Spin conditions in density-matrix bounds: plumbane (PbH₄) with Pb–H at 3.5 Å, (8e, 8o)

The model geometry is Td, with these bond lengths in Å: each Pb–H 1.76. From there Pb–H1, Pb–H2, Pb–H3 and Pb–H4 are set to 3.5 Å, the pieces moving rigidly. H is the Coulomb Hamiltonian of 8 electrons in the 8 natural orbitals of a CASSCF/def2-SVP (core potential on Pb) solution, averaged equally over ³B₁ and ¹A₁, with 9 inner orbitals (4 a₁, 1 a₂, 2 b₁, 2 b₂) kept full. This finite model is defined by its integrals in double precision, and its lower bounds say nothing about the continuum.

Orbitals (C2v labels; main atomic weights):
1 (a₁): Pb 6s
2 (b₂): σ(Pb–H3, Pb–H4); H3/H4 1s 59%, Pb 6p 40%
3 (a₁): σ(Pb–H); H3/H4 1s 40%, Pb 6p 36%
4 (b₁): σ(Pb–H1, Pb–H2); H1/H2 1s 89%, Pb 6p 10%
5 (a₁): nonbonding; H1/H2 1s 65%, H3/H4 1s 33%
6 (a₁): σ*(Pb–H); Pb 6p 63%, H3/H4 1s 25%
7 (b₂): σ*(Pb–H3, Pb–H4); Pb 6p 60%, H3/H4 1s 40%
8 (b₁): Pb 6p

The determinant Φ with occupations |22211000⟩ and unpaired spins up lies at −193.6102 hartree. E is H's lowest triplet eigenvalue, in millihartree (mEh) from there, and −E will be called the correlation energy. How much does each way of imposing the spin tighten the lower bound, and can the bounds order the triplet and the singlet of this H?

Energy bounds are rounded outwards (lower ones down, upper ones up). The gaps and percentages that follow come from the printed numbers.

⟨H⟩ is linear in the one- and two-electron density matrices (the moments), so its minimum under conditions that every state obeys is a lower bound, here certified in interval arithmetic. The minimizing moments are called the optimum. With annihilators a, occupations n = a†a and their total N, ⟨B†B⟩ ≥ 0 for any linear combination B of monomials aa (D), a†a† (Q) or a†a (G). For aaa (T1) or a†aa (T2), the three-electron terms cancel in ⟨B†B + BB†⟩ ≥ 0. T2′ is ⟨B†B + CC†⟩ ≥ 0, where C is of type a†aa and B adds single annihilators to it.

Full CI (592 ³B₁ functions) gives a state Ψ with the leading weights |22211000⟩ 0.390, |21111110⟩ 0.109, |22111100⟩ 0.085, |20211020⟩ 0.066, |22011200⟩ 0.057, |21211010⟩ 0.041 and occupations 1.982, 1.466, 1.402, 0.985, 1.001, 0.533, 0.519, 0.112. With such a weight, Φ may lie well above the Hartree–Fock determinant, which would make relative gaps look smaller. Another triplet lies only about 2.1 mEh higher, so an optimum may resemble a mixture of states more than Ψ. Ψ proves E ≤ −238.658 and is numerically exact, so a lower bound's gap to that is its own slack. The lowest singlet (¹A₁, led by |22220000⟩ 0.221, |22111001⟩ 0.087) is at most −242.439, the lowest quintet (⁵B₁, led by |22111100⟩ 0.351, |21211010⟩ 0.285) is at most −223.6 and the lowest septet (⁷B₁, led by |21111110⟩ 0.955, |21101111⟩ 0.035) is at most −204.7.

With only ⟨X(N − 8)⟩ = 0, for X = 1 or a†a, every spin is admitted, so the singlet caps the bound at −242.439. ⟨X(S_z − 1)⟩ = 0 admits every S ≥ 1. ⟨S²⟩ = 2 on spin-averaged moments admits mixtures, such as 2/3 singlet and 1/3 quintet (2/3×0 + 1/3×6 = 2). Those trial states give 2/3×(−242.439) + 1/3×(−223.6) ≈ −236.2, which is above E, so this mixture does no harm. One can also fix ⟨S²⟩ together with any S_z of the triplet. In the top component, S_z = 1, which is Ψ's and has 5 ↑ and 3 ↓ electrons, ⟨S₋S₊⟩ = 2 − 1×2 = 0, so ⟨XS₊⟩ = 0 as well.

Lower bounds on E, with gaps over the correlation energy (– was not run):
imposed | moments | DQG | DQG+T1 | DQG+T1+T2′ | seconds | ⟨S²⟩ at DQG
no spin | 352 | −256.16 (7.3%) | −249.89 (4.7%) | −244.83 (2.6%) | 0.09/0.2/1.5 | 0.15
S², averaged | 352 | −255.71 (7.1%) | −248.35 (4.1%) | −243.23 (1.9%) | 0.08/0.2/1.2 | 2.00
S_z = 1 alone | 876 | −248.68 (4.2%) | −244.04 (2.3%) | – | 0.5/0.9 | 2.06
S², S_z = 0 | 876 | −255.58 (7.1%) | −248.20 (4.0%) | – | 0.5/0.9 | 2.00
S², S_z = 1, S₊ | 876 | −248.60 (4.2%) | −244.00 (2.2%) | −240.365 (0.72%) | 0.5/0.9/7.0 | 2.00

The top component closes 42% of the averaged DQG gap.

With S_z = 1 alone, the DQG optimum breaks ⟨XS₊⟩ = 0 for X = a†₅↓a₅↑.
term of XS₊ | Ψ | that optimum
a†₁↑a†₅↓a₅↑a₁↓ | 0.000 | −0.003
a†₂↑a†₅↓a₅↑a₂↓ | −0.006 | −0.029
a†₃↑a†₅↓a₅↑a₃↓ | −0.005 | −0.026
a†₄↑a†₅↓a₅↑a₄↓ | 0.028 | 0.026
n₅↓ − n₅↑n₅↓ | 0.068 | 0.102
a†₅↓a†₆↑a₆↓a₅↑ | −0.047 | −0.036
a†₅↓a†₇↑a₇↓a₅↑ | −0.036 | −0.023
a†₅↓a†₈↑a₈↓a₅↑ | −0.001 | −0.060
sum | 0.001 (0 before rounding) | −0.049

Even in the top component, the DQG optimum violates T1, for example on orbitals 4 [σ(Pb–H1, Pb–H2)], 5 [nonbonding], 6 [σ*(Pb–H)] and 8 [Pb 6p]. Take B₁ = a₈↑a₅↑a₄↑ and B₂ = a₈↑a₆↑a₄↑ (braces are anticommutators).
rounded mean of | Ψ | DQG
{B₁†, B₁} = n₄↑n₅↑n₈↑ + (1−n₄↑)(1−n₅↑)(1−n₈↑) = 1 − n₄↑ − n₅↑ − n₈↑ + n₄↑n₅↑ + n₄↑n₈↑ + n₅↑n₈↑ | 0.017 | 0.021
{B₂†, B₂} = n₄↑n₆↑n₈↑ + (1−n₄↑)(1−n₆↑)(1−n₈↑) | 0.013 | 0.009
{B₁†, B₂} = [n₄↑n₈↑ − (1−n₄↑)(1−n₈↑)]a†₅↑a₆↑ = −(1 − n₄↑ − n₈↑)a†₅↑a₆↑ | 0.006 | 0.026
In the last column the cross term's size exceeds the Cauchy–Schwarz limit √(0.021×0.009) = 0.014. For B = B₁ − B₂, ⟨B†B + BB†⟩ = 0.021 + 0.009 − 2×0.026 = −0.022, against 0.018 in Ψ. Alone, this 2×2 block gains next to nothing.

There too, the DQG optimum violates T2, for example on orbitals 3 [σ(Pb–H)], 5 [nonbonding], 6 [σ*(Pb–H)] and 8 [Pb 6p]. Take B₁ = a†₃↓a₈↑a₆↑, B₂ = a†₆↓a₈↑a₆↑ and B₃ = a†₅↓a₈↑a₆↑.
rounded mean of | Ψ | DQG
{B₁†, B₁} = (1−n₃↓)n₆↑n₈↑ + n₃↓(1−n₆↑)(1−n₈↑) = n₃↓ − n₃↓n₆↑ − n₃↓n₈↑ + n₆↑n₈↑ | 0.564 | 0.459
{B₂†, B₂} = n₆↑(1−n₆↓)n₈↑ + (1−n₆↑)n₆↓(1−n₈↑) | 0.136 | 0.072
{B₃†, B₃} = (1−n₅↓)n₆↑n₈↑ + n₅↓(1−n₆↑)(1−n₈↑) | 0.057 | 0.038
{B₁†, B₂} = −[n₆↑n₈↑ − (1−n₆↑)(1−n₈↑)]a†₆↓a₃↓ = (1 − n₆↑ − n₈↑)a†₆↓a₃↓ | 0.190 | 0.105
{B₁†, B₃} = −[n₆↑n₈↑ − (1−n₆↑)(1−n₈↑)]a†₅↓a₃↓ = (1 − n₆↑ − n₈↑)a†₅↓a₃↓ | −0.054 | −0.039
{B₂†, B₃} = −[n₆↑n₈↑ − (1−n₆↑)(1−n₈↑)]a†₅↓a₆↓ = (1 − n₆↑ − n₈↑)a†₅↓a₆↓ | 0.022 | 0.040
For B = B₁ − 3B₂ + 3B₃, the last column gives ⟨B†B + BB†⟩ = 0.459 + 9×0.072 + 9×0.038 − 6×0.105 − 6×0.039 − 18×0.040 = −0.135, against 0.441 in Ψ. Alone, this 3×3 block gains next to nothing.

With averaged moments, the DQG optimum violates T1, for example on orbitals 2 [σ(Pb–H3, Pb–H4)], 4 [σ(Pb–H1, Pb–H2)] and 7 [σ*(Pb–H3, Pb–H4)]. Take B₁ = a₇↑a₄↑a₂↓ and B₂ = a₇↑a₄↓a₂↑.
rounded mean of | averaged Ψ | DQG
{B₁†, B₁} = n₂↓n₄↑n₇↑ + (1−n₂↓)(1−n₄↑)(1−n₇↑) = 1 − n₂↓ − n₄↑ − n₇↑ + n₂↓n₄↑ + n₂↓n₇↑ + n₄↑n₇↑ | 0.047 | 0.042
{B₂†, B₂} = n₂↑n₄↓n₇↑ + (1−n₂↑)(1−n₄↓)(1−n₇↑) | 0.071 | 0.002
{B₁†, B₂} = [n₇↑ + (1−n₇↑)]a†₂↓a†₄↑a₄↓a₂↑ = a†₂↓a†₄↑a₄↓a₂↑ | 0.015 | 0.058
In the last column the cross term's size exceeds the Cauchy–Schwarz limit √(0.042×0.002) = 0.009. For B = B₁ − B₂, ⟨B†B + BB†⟩ = 0.042 + 0.002 − 2×0.058 = −0.072, against 0.088 in the averaged Ψ.

The singlet is bounded with averaged moments and ⟨S²⟩ = 0. With the top component's bounds and the two trial energies, that encloses its height above the triplet.
conditions | singlet ≥ | at least | at most
DQG | −256.12 | −256.12 − (−238.658) = −17.462 | −242.439 − (−248.60) = 6.161
DQG+T1 | −249.38 | −249.38 − (−238.658) = −10.722 | −242.439 − (−244.00) = 1.561
DQG+T1+T2′ | −244.58 | −244.58 − (−238.658) = −5.922 | −242.439 − (−240.365) = −2.074
DQG+T1+T2′ proves that the singlet is the lower of the two in these orbitals.